Temple and Lehmann bounds for a hollow Gaussian well in the p wave

In the continuum in three dimensions, H = −∇² + V(r) (ħ = 1, mass ½), with V(r) = −200r²e^(−r²). Bound the lowest level E with ℓ = 1, using N-term polynomials in r times r² e^(−2.5r) or in r² times r² e^(−r²) as reduced radial functions. Errors are relative to the binding energy.

Bounds are rounded outwards (lower ones down, upper ones up), and Temple's parameter ρ is rounded down. Errors and the gap come from the printed numbers.

Temple's bound, E ≥ ⟨H⟩ − σ²/(ρ − ⟨H⟩) with σ² = ⟨H²⟩ − ⟨H⟩², follows from (H − E)(H − ρ) ≥ 0. It needs a ρ above ⟨H⟩ and no higher than the rest of this sector's spectrum. Interval arithmetic shows V + 2/r² ≥ −0.08 + 0.3528/sinh²(0.42r) − 88.466364 sech²(0.42r). That Pöschl–Teller potential, a constant plus α²s(s − 1)/sinh²(αr) − α²b(b + 1) sech²(αr) with α = 0.42, s = 2 and b = 21.9, adds −α²(b − s − 2n)² to that constant for n nodes. It therefore has its second level at −0.08 − (0.42·17.9)² ≈ −56.600, so take ρ = −57. For reference, node counting gives −59.909 < E < −59.908. The tables give the N-term Ritz upper bound, that state's variance and Temple bound, and Lehmann's lower bound. Brackets give errors from the middle of the node count's interval.

For u = r² e^(−2.5r), Hu/u = 10/r − 6.25 − 200r²e^(−r²). ⟨1/r⟩ = 5/4 = 1.25 and ⟨r²e^(−r²)⟩ ≈ 0.2739426, so ⟨H⟩ ≈ −48.5385. The square is 100/r² − 125/r + 39.0625 − 4000r e^(−r²) + 2500r²e^(−r²) + 40000r⁴e^(−2r²), so ⟨H²⟩ ≈ 208.33 − 156.25 + 39.06 − 1269.78 + 684.86 + 3349.33 ≈ 2855.6 and σ² ≈ 499.6. As ⟨H⟩ isn't below ρ, there is no lower bound yet.
With u normalized and ru added, the matrices of 1, H and H² are S ≈ [[1, 1], [1, 1.2]], H ≈ [[−48.5385, −49.7459], [−49.7459, −54.52]] and G ≈ [[2855.55, 2843.93], [2843.93, 3021.44]]. From the unrounded entries, Ritz's equation is λ² + 66.3717λ + 858.309 ≈ 0.
N | Ritz | its σ² | its Temple bound | Lehmann
1 | −48.5 (19%) | 500 | none | none
2 | −48.7 (19%) | 458 | none | none
3 | −55.3 (7.7%) | 214 | none | none
4 | −56.8 (5.2%) | 245 | none | none
6 | −58.321 (2.6%) | 87.39 | −124.5 (108%) | −121.9 (103%)
8 | −59.083 (1.4%) | 112.9 | −113.3 (89%) | −93.0 (55%)
At N = 8 (1.2 s), the Ritz state's innermost 1% of probability carries 68% of σ², and its outermost 1% carries 6%.

For u = r² e^(−r²), Hu/u = 10 − 4r² − 200r²e^(−r²). ⟨r²⟩ = 5/4 = 1.25 and ⟨r²e^(−r²)⟩ = 10√6/81 ≈ 0.302406, so ⟨H⟩ ≈ −55.4812. The square is 100 − 80r² + 16r⁴ − 4000r²e^(−r²) + 1600r⁴e^(−r²) + 40000r⁴e^(−2r²), so ⟨H²⟩ ≈ 100.0 − 100.0 + 35.0 − 1209.6 + 564.5 + 3867.0 ≈ 3256.9 and σ² ≈ 178.7. As ⟨H⟩ isn't below ρ, there is no lower bound yet.
Adding r²u gives S ≈ [[1, 1.25], [1.25, 2.1875]], H ≈ [[−55.4812, −66.8114], [−66.8114, −98.6546]] and G ≈ [[3256.86, 3834.94], [3834.94, 5176.58]]. From the unrounded entries, Ritz's equation is λ² + 84.7860λ + 1615.54 ≈ 0.
N | Ritz | its σ² | its Temple bound | Lehmann
1 | −55.4 (7.5%) | 179 | none | none
2 | −55.8 (6.9%) | 175 | none | none
3 | −57.2639 (4.4%) | 121.2235 | −517 (763%) | −515 (760%)
4 | −58.976 (1.6%) | 50.2 | −84.4 (41%) | −83.0 (39%)
6 | −59.75 (0.26%) | 13.5 | −64.7 (8.0%) | −64.3 (7.3%)
8 | −59.78 (0.21%) | 11.0 | −63.8 (6.5%) | −63.5 (6.0%)
At N = 8 (60 ms), the Ritz state's innermost 1% of probability carries 29% of σ², and its outermost 1% carries 25%. The node count's ρ = −38 would take Lehmann's bound to −60.21 (0.50%).

With ρ = −57, the tables give at best −63.5 ≤ E ≤ −59.78, a gap of 6.2%.